Gap of a frustration-free condensate with 5 modes

N bosons with annihilators a, b, c, d, e have the Hamiltonian H/N, where H = B₁†B₁ + 2B₂†B₂ + B₃†B₃ and
B₁ = ac − 2b²
B₂ = ae − bd
B₃ = 2be − cd
Bound the least nonzero level Δ as N → ∞.

All bounds are rounded outwards (lower ones down, upper ones up). The percentage width comes from the printed bounds.

H is a sum of positive terms hᵢⱼ, one for each pair of particles. On monomials in the creation operators it acts by differentiation, and is an integer matrix. It conserves n(b) + 2n(c) − n(d) and n(b) + 2n(c) + n(e). Two particles: H = [[1,−4], [−2,8]] on ac,b²; H = [[2,−2], [−2,2]] on ae,bd; H = [[4,−2], [−2,1]] on be,cd; and H = 0 on any other pair. So a pair term has norm 9.

Upper bounds. A condensate φ on which every B vanishes has zero energy. Move one boson to an eigenvector of the weighted sum of ∇B∇Bᵀ/|φ|². That state is an eigenstate of H/N up to an error of order 1/√N, so each nonzero eigenvalue x is at least Δ. A search for condensates with low x gave these examples. By amplitudes a:b:c:d:e,
1:0:0:0:0 has [[0,0,0,0,0], [0,0,0,0,0], [0,0,1,0,0], [0,0,0,0,0], [0,0,0,0,2]], x³(x − 1)(x − 2) = 0, so Δ ≤ 1.
0:0:1:0:0 has [[1,0,0,0,0], [0,0,0,0,0], [0,0,0,0,0], [0,0,0,1,0], [0,0,0,0,0]], x³(x − 1)² = 0, so Δ ≤ 1.
0:0:0:1:0 has [[0,0,0,0,0], [0,2,0,0,0], [0,0,1,0,0], [0,0,0,0,0], [0,0,0,0,0]], x³(x − 1)(x − 2) = 0, so Δ ≤ 1.
1:0:0:1:0 has [[0,0,0,0,0], [0,1,0,0,−1], [0,0,1,0,0], [0,0,0,0,0], [0,−1,0,0,1]], x³(x − 1)(x − 2) = 0, so Δ ≤ 1.
0:0:0:2:1 has [[2,−4,0,0,0], [−4,12,−4,0,0], [0,−4,4,0,0], [0,0,0,0,0], [0,0,0,0,0]]/5, x³(25x² − 90x + 48) = 0, so Δ ≤ (9 − √33)/5 ≤ 0.6511.
2:1:1:12:6 has [[73,−148,2,−12,24], [−148,448,−152,12,−24], [2,−152,148,12,−24], [−12,12,12,3,−6], [24,−24,−24,−6,12]]/186, x³(3844x² − 14136x + 8075) = 0, so Δ ≤ 0.7073.

Lower bounds. H² sums products of pair terms that coincide (≥ 0), share one particle (T) or are disjoint (R ≥ 0). If T + tR ≥ κH for n particles and some fixed t, averaging over the n-subsets of N particles gives T + tR(n − 3)/(N − 3) ≥ κH(N − 2)/(n − 2). For large N the left side is at most H², so Δ ≥ κ/(n − 2). For n = 3, κ is the least generalized eigenvalue away from the zero mode. On the classes of connected states on which H acts, leaving out repeated spectra:
a²c,ab²: H = [[2,−4], [−4,8]], T = [[2,−4], [−4,8]], κ = 1
a²e,abd: H = [[4,−2], [−4,2]], T = [[8,−4], [−8,4]], κ = 2
abc,b³: H = [[1,−12], [−2,24]], T = [[16,−192], [−32,384]], κ = 16
abe,acd,b²d: H = [[6,−2,−4], [−2,2,−4], [−2,−2,12]], T = [[20,2,−48], [2,2,−12], [−24,−6,72]], 2κ² − 15κ + 9 = 0, κ = (15 − 3√17)/4
ace,b²e,bcd: H = [[3,−4,−2], [−2,16,−2], [−2,−4,3]], T = [[4,−32,4], [−16,160,−24], [4,−48,8]], 5κ² − 52κ + 16 = 0, κ = (26 − 2√149)/5
ae²,bde,cd²: H = [[4,−2,0], [−4,6,−4], [0,−2,2]], T = [[8,−12,8], [−24,24,−12], [8,−6,2]], κ² − 3κ − 6 = 0, κ = (3 − √33)/2
be²,cde: H = [[8,−2], [−4,1]], T = [[32,−8], [−16,4]], κ = 4
That proves nothing.
For n = 4, t = 1, κ is the least generalized eigenvalue away from the zero mode. On the worst classes of connected states on which H acts, leaving out repeated spectra:
a³c,a²b²: H = [[3,−4], [−6,8]], T + R = [[6,−8], [−12,16]], κ = 2
a²be,a²cd,ab²d: H = [[8,−2,−4], [−2,3,−4], [−4,−4,12]], T + R = [[48,4,−56], [4,6,−16], [−56,−16,88]], 5κ² − 52κ + 68 = 0, κ = (26 − 4√21)/5
a²c²,ab²c,b⁴: H = [[4,−4,0], [−8,9,−24], [0,−2,48]], T + R = [[12,−16,96], [−32,80,−1152], [16,−96,1920]], κ² − 43κ + 112 = 0, κ = (43 − √1401)/2
a²ce,ab²e,abcd,b³d: H = [[6,−4,−2,0], [−4,18,−2,−6], [−4,−4,4,−12], [0,−2,−2,30]], T + R = [[26,−52,−4,48], [−52,240,−14,−240], [−8,−28,34,−276], [16,−80,−46,696]], 14κ³ − 539κ² + 5371κ − 11338 = 0, κ = 2.882
a²e²,abde,acd²,b²d²: H = [[8,−2,0,0], [−8,8,−4,−8], [0,−2,3,−4], [0,−2,−2,16]], T + R = [[48,−24,8,16], [−96,68,−8,−144], [16,−4,6,−24], [16,−36,−12,176]], 5κ³ − 96κ² + 432κ − 104 = 0, κ = 0.2550
abce,ac²d,b³e,b²cd: H = [[7,−4,−12,−4], [−2,4,0,−4], [−2,0,36,−2], [−2,−4,−6,13]], T + R = [[52,−8,−384,−24], [−4,12,48,−24], [−64,16,1056,−80], [−12,−24,−240,112]], 13κ³ − 517κ² + 4164κ − 7072 = 0, κ = 2.336
ac²e,b²ce,bc²d: H = [[4,−4,−2], [−4,16,−4], [−2,−4,4]], T + R = [[10,−36,8], [−36,176,−52], [8,−52,18]], 3κ² − 36κ + 29 = 0, κ = (18 − √237)/3
ace²,b²e²,bcde,c²d²: H = [[5,−4,−2,0], [−2,24,−2,0], [−4,−8,7,−8], [0,0,−2,4]], T + R = [[16,−64,−8,16], [−32,448,−48,16], [−16,−192,56,−48], [8,16,−12,12]], 7κ³ − 169κ² + 680κ + 256 = 0, κ = −0.3462
ade²,bd²e,cd³: H = [[4,−4,0], [−4,8,−6], [0,−2,3]], T + R = [[16,−32,24], [−32,56,−36], [8,−12,6]], κ² − 6κ − 8 = 0, κ = 3 − √17
ae³,bde²,cd²e: H = [[6,−2,0], [−6,10,−4], [0,−4,2]], T + R = [[24,−24,8], [−72,80,−28], [24,−28,10]], κ² − 9κ + 4 = 0, κ = (9 − √65)/2
That proves nothing.

Lower bounds on Δ as n grows. Knabe's version uses only the n-particle gap ε and the pair term's norm, and the other columns are κ/(n − 2):
n | largest matrix | gap ε of H ≥ | Knabe (ε − 9)/(n − 2) | t = 0 | t = 1 | t = 100 | seconds
3 | 3 | 3.171 | none | fails (≈ −1.4) | fails (≈ −1.4) | fails (≈ −1.4) | 0.02
4 | 4 | 3.468 | none | fails (≈ −0.56) | fails (≈ −0.56) | fails (≈ −0.56) | 0.04
5 | 6 | 4 | none | fails (≈ −0.21) | fails (≈ −0.21) | fails (≈ −0.21) | 0.07
7 | 9 | 5.366 | none | 0.139 | 0.139 | 0.139 | 0.5
10 | 16 | 7.229 | none | 0.328 | 0.328 | 0.328 | 1
15 | 31 | 10.47 | 0.113 | 0.452 | 0.452 | 0.452 | 3

So 0.452 ≤ Δ ≤ 0.6511, a width of 31% of the upper bound. A worst state (uncertified) at n = 15, t = 100 has mean composition 2:<1:5:76:17%, against 0:0:0:80:20% for the best condensate above.